Checking a proposed bound for eight Majorana fermions with eleven couplings

The γᵢ are Hermitian, with γᵢγⱼ + γⱼγᵢ = 2δᵢⱼ, and act on 16 states, of both fermion parities. A string is a Hermitian product such as iγ₁γ₂, and squares to 1. A bound on the lowest eigenvalue E₀ is claimed by adding the numbered lines. Is the proof sound, and is the claim true?
  (a) H = −iγ₃γ₄ − γ₁γ₂γ₆γ₈ + 2γ₁γ₃γ₄γ₆ + γ₁γ₃γ₆γ₈ − 2γ₁γ₄γ₅γ₇ + γ₁γ₄γ₆γ₇ − 2γ₁γ₄γ₇γ₈ + 2γ₁γ₆γ₇γ₈ − 2γ₂γ₄γ₆γ₈ + γ₃γ₅γ₆γ₈ − γ₃γ₅γ₇γ₈
    (1) −iγ₃γ₄ + γ₁γ₃γ₆γ₈ + γ₃γ₅γ₆γ₈ ≥ −√3, as these anticommute
    (2) 2γ₁γ₃γ₄γ₆ − γ₃γ₅γ₇γ₈ ≥ −√5, as these anticommute
    (3) −γ₁γ₂γ₆γ₈ − 2γ₂γ₄γ₆γ₈ ≥ −√5, as these anticommute
    (4) −2γ₁γ₄γ₅γ₇ + γ₁γ₄γ₆γ₇ − 2γ₁γ₄γ₇γ₈ + 2γ₁γ₆γ₇γ₈ ≥ −√13, as these anticommute
    Claim: E₀ ≥ −√3 − 2√5 − √13
  (b) H = iγ₃γ₄ + 2γ₁γ₂γ₆γ₈ + 2γ₁γ₃γ₄γ₆ − γ₁γ₃γ₆γ₈ + γ₁γ₄γ₅γ₇ − γ₁γ₄γ₆γ₇ − 2γ₁γ₄γ₇γ₈ + 2γ₁γ₆γ₇γ₈ + γ₂γ₄γ₆γ₈ + 2γ₃γ₅γ₆γ₈ + γ₃γ₅γ₇γ₈
    (1) iγ₃γ₄ + γ₁γ₄γ₅γ₇ − γ₁γ₄γ₆γ₇ + 2γ₃γ₅γ₆γ₈ − 2γ₁γ₄γ₇γ₈ ≥ −√11, as these anticommute
    (2) 2γ₁γ₃γ₄γ₆ + γ₃γ₅γ₇γ₈ ≥ −√5, as these anticommute
    (3) 2γ₁γ₂γ₆γ₈ − γ₁γ₃γ₆γ₈ + 2γ₁γ₆γ₇γ₈ ≥ −3, as these anticommute
    (4) γ₂γ₄γ₆γ₈ ≥ −1
    Claim: E₀ ≥ −4 − √5 − √11

Proved bounds are rounded outwards (lower ones down, upper ones up). Percentages come from the rounded numbers as printed.

(a) Line by line:
(1) (−iγ₃γ₄ + γ₁γ₃γ₆γ₈ + γ₃γ₅γ₆γ₈)² = 3, so the minimum is −√3.
(2) (2γ₁γ₃γ₄γ₆ − γ₃γ₅γ₇γ₈)² = 5, so the minimum is −√5.
(3) (−γ₁γ₂γ₆γ₈ − 2γ₂γ₄γ₆γ₈)² = 5, so the minimum is −√5.
(4) γ₁γ₄γ₅γ₇ and γ₁γ₆γ₇γ₈ commute, and leave the cross term 2(−2γ₁γ₄γ₅γ₇)(2γ₁γ₆γ₇γ₈) = −8γ₄γ₅γ₆γ₈. The square is 13 − 8γ₄γ₅γ₆γ₈, so the minimum is −√21, not −√13.
The left sides add up to H. With line (4) corrected, the argument proves only E₀ ≥ −√3 − √5 − √5 − √21 = −√3 − 2√5 − √21 ≥ −10.7868, against the claimed −√3 − 2√5 − √13 ≈ −9.8097.

For an upper bound, start from the state with γ₁γ₃γ₄γ₆ = γ₃γ₅γ₆γ₈ = γ₁γ₆γ₇γ₈ = −1, γ₂γ₄γ₆γ₈ = 1. With c = cos θ and s = sin θ, U = exp(iθG/2) has U†PU = cP + i·sPG if P anticommutes with G. Apply U in turn for
  G = iγ₄γ₆, c₁ = 4/5, s₁ = 3/5
  G = iγ₁γ₂γ₅γ₆γ₇γ₈, c₂ = 15/17, s₂ = −8/17
  G = iγ₁γ₅, c₃ = 24/25, s₃ = 7/25
  G = γ₄γ₅γ₆γ₈, c₄ = 24/25, s₄ = 7/25
Only products of the fixed strings have nonzero means in the starting state, so ⟨iγ₃γ₄⟩ = c₁c₂c₃s₄ = 2016/10625, ⟨γ₁γ₂γ₆γ₈⟩ = 0, ⟨γ₁γ₃γ₄γ₆⟩ = −c₃ = −24/25, ⟨γ₁γ₃γ₆γ₈⟩ = −c₁c₂s₃ = −84/425, ⟨γ₁γ₄γ₅γ₇⟩ = −s₂ = 8/17, ⟨γ₁γ₄γ₆γ₇⟩ = −c₂s₃ = −21/85, ⟨γ₁γ₄γ₇γ₈⟩ = s₁c₂c₃ = 216/425, ⟨γ₁γ₆γ₇γ₈⟩ = −c₁c₃ = −96/125, ⟨γ₂γ₄γ₆γ₈⟩ = c₂c₄ = 72/85, ⟨γ₃γ₅γ₆γ₈⟩ = −c₁c₂c₃c₄ = −6912/10625, ⟨γ₃γ₅γ₇γ₈⟩ = −s₁s₂s₃ = 168/2125. This gives ⟨H⟩ = −2016/10625 + 2·(−24/25) − 84/425 − 2·(8/17) − 21/85 − 2·(216/425) + 2·(−96/125) − 2·(72/85) − 6912/10625 − 168/2125 ≤ −8.4718. That does not contradict the claim.

On any set of mutually anticommuting strings P, Σ⟨P⟩² ≤ 1, because the operator Σ⟨P⟩P has the mean Σ⟨P⟩² and squares to that same number. These inequalities can be added with weights. The weighted sets
  2 × {γ₁γ₃γ₄γ₆, γ₁γ₃γ₆γ₈}
  1 × {iγ₃γ₄, γ₁γ₄γ₅γ₇, γ₂γ₄γ₆γ₈}
  4 × {γ₁γ₂γ₆γ₈, γ₁γ₄γ₅γ₇, γ₂γ₄γ₆γ₈}
  5 × {iγ₃γ₄, γ₁γ₄γ₅γ₇, γ₁γ₄γ₆γ₇, γ₁γ₄γ₇γ₈, γ₃γ₅γ₆γ₈}
  1 × {iγ₃γ₄, γ₂γ₄γ₆γ₈, γ₃γ₅γ₇γ₈}
  4 × {γ₁γ₃γ₄γ₆, γ₁γ₄γ₆γ₇, γ₃γ₅γ₇γ₈}
  3 × {γ₁γ₄γ₆γ₇, γ₁γ₄γ₇γ₈, γ₁γ₆γ₇γ₈}
  3 × {γ₁γ₂γ₆γ₈, γ₁γ₃γ₆γ₈, γ₁γ₆γ₇γ₈}
add up to 7⟨iγ₃γ₄⟩² + 7⟨γ₁γ₂γ₆γ₈⟩² + 6⟨γ₁γ₃γ₄γ₆⟩² + 5⟨γ₁γ₃γ₆γ₈⟩² + 10⟨γ₁γ₄γ₅γ₇⟩² + 12⟨γ₁γ₄γ₆γ₇⟩² + 8⟨γ₁γ₄γ₇γ₈⟩² + 6⟨γ₁γ₆γ₇γ₈⟩² + 6⟨γ₂γ₄γ₆γ₈⟩² + 5⟨γ₃γ₅γ₆γ₈⟩² + 5⟨γ₃γ₅γ₇γ₈⟩² ≤ 23. By Cauchy–Schwarz, with each squared coupling divided by its coefficient in that sum,
  ⟨H⟩² ≤ 23·(1/7 + 1/7 + 4/6 + 1/5 + 4/10 + 1/12 + 4/8 + 4/6 + 4/6 + 1/5 + 1/5) = 7475/84,
so E₀ ≥ −9.4334. The claim is true, though its proof was not sound.

Hence −9.4334 ≤ E₀ ≤ −8.4718, a gap of 11% of the trial energy's depth below the spectrum's mean (at 0). Numerically (uncertified) E₀ ≈ −8.6471, so the lower bound has 82% of the slack.

(b) Line by line:
(1) (iγ₃γ₄ + γ₁γ₄γ₅γ₇ − γ₁γ₄γ₆γ₇ + 2γ₃γ₅γ₆γ₈ − 2γ₁γ₄γ₇γ₈)² = 11, so the minimum is −√11.
(2) (2γ₁γ₃γ₄γ₆ + γ₃γ₅γ₇γ₈)² = 5, so the minimum is −√5.
(3) (2γ₁γ₂γ₆γ₈ − γ₁γ₃γ₆γ₈ + 2γ₁γ₆γ₇γ₈)² = 9, so the minimum is −3.
(4) (γ₂γ₄γ₆γ₈)² = 1, so the minimum is −1.
The left sides add up to H. So the proof is sound, and E₀ ≥ −4 − √5 − √11 ≥ −9.5527.

For an upper bound, start from the state with γ₁γ₃γ₄γ₆ = γ₂γ₄γ₆γ₈ = γ₃γ₅γ₆γ₈ = γ₁γ₆γ₇γ₈ = −1. Apply U in turn for
  G = iγ₂γ₇, c₁ = 4/5, s₁ = 3/5
  G = iγ₁γ₂γ₅γ₆γ₇γ₈, c₂ = 4/5, s₂ = −3/5
  G = iγ₄γ₈, c₃ = 24/25, s₃ = 7/25
  G = γ₄γ₅γ₆γ₈, c₄ = 12/13, s₄ = −5/13
Then ⟨iγ₃γ₄⟩ = c₂c₃s₄ = −96/325, ⟨γ₁γ₂γ₆γ₈⟩ = −s₁c₃ = −72/125, ⟨γ₁γ₃γ₄γ₆⟩ = −c₃ = −24/25, ⟨γ₁γ₃γ₆γ₈⟩ = s₃ = 7/25, ⟨γ₁γ₄γ₅γ₇⟩ = c₁s₂c₃ = −288/625, ⟨γ₁γ₄γ₆γ₇⟩ = c₁s₃ = 28/125, ⟨γ₁γ₄γ₇γ₈⟩ = −s₁s₂ = 9/25, ⟨γ₁γ₆γ₇γ₈⟩ = −c₁c₃ = −96/125, ⟨γ₂γ₄γ₆γ₈⟩ = −c₁c₂c₄ = −192/325, ⟨γ₃γ₅γ₆γ₈⟩ = −c₂c₃c₄ = −1152/1625, ⟨γ₃γ₅γ₇γ₈⟩ = −s₁s₃ = −21/125. This gives ⟨H⟩ = −96/325 + 2·(−72/125) + 2·(−24/25) − 7/25 − 288/625 − 28/125 − 2·(9/25) + 2·(−96/125) − 192/325 + 2·(−1152/1625) − 21/125 = −8.7648.

Hence −9.5527 ≤ E₀ ≤ −8.7648, a gap of 9.0% of the trial energy's depth below the spectrum's mean (at 0). Numerically E₀ ≈ −8.9541, so the lower bound has 76% of the slack.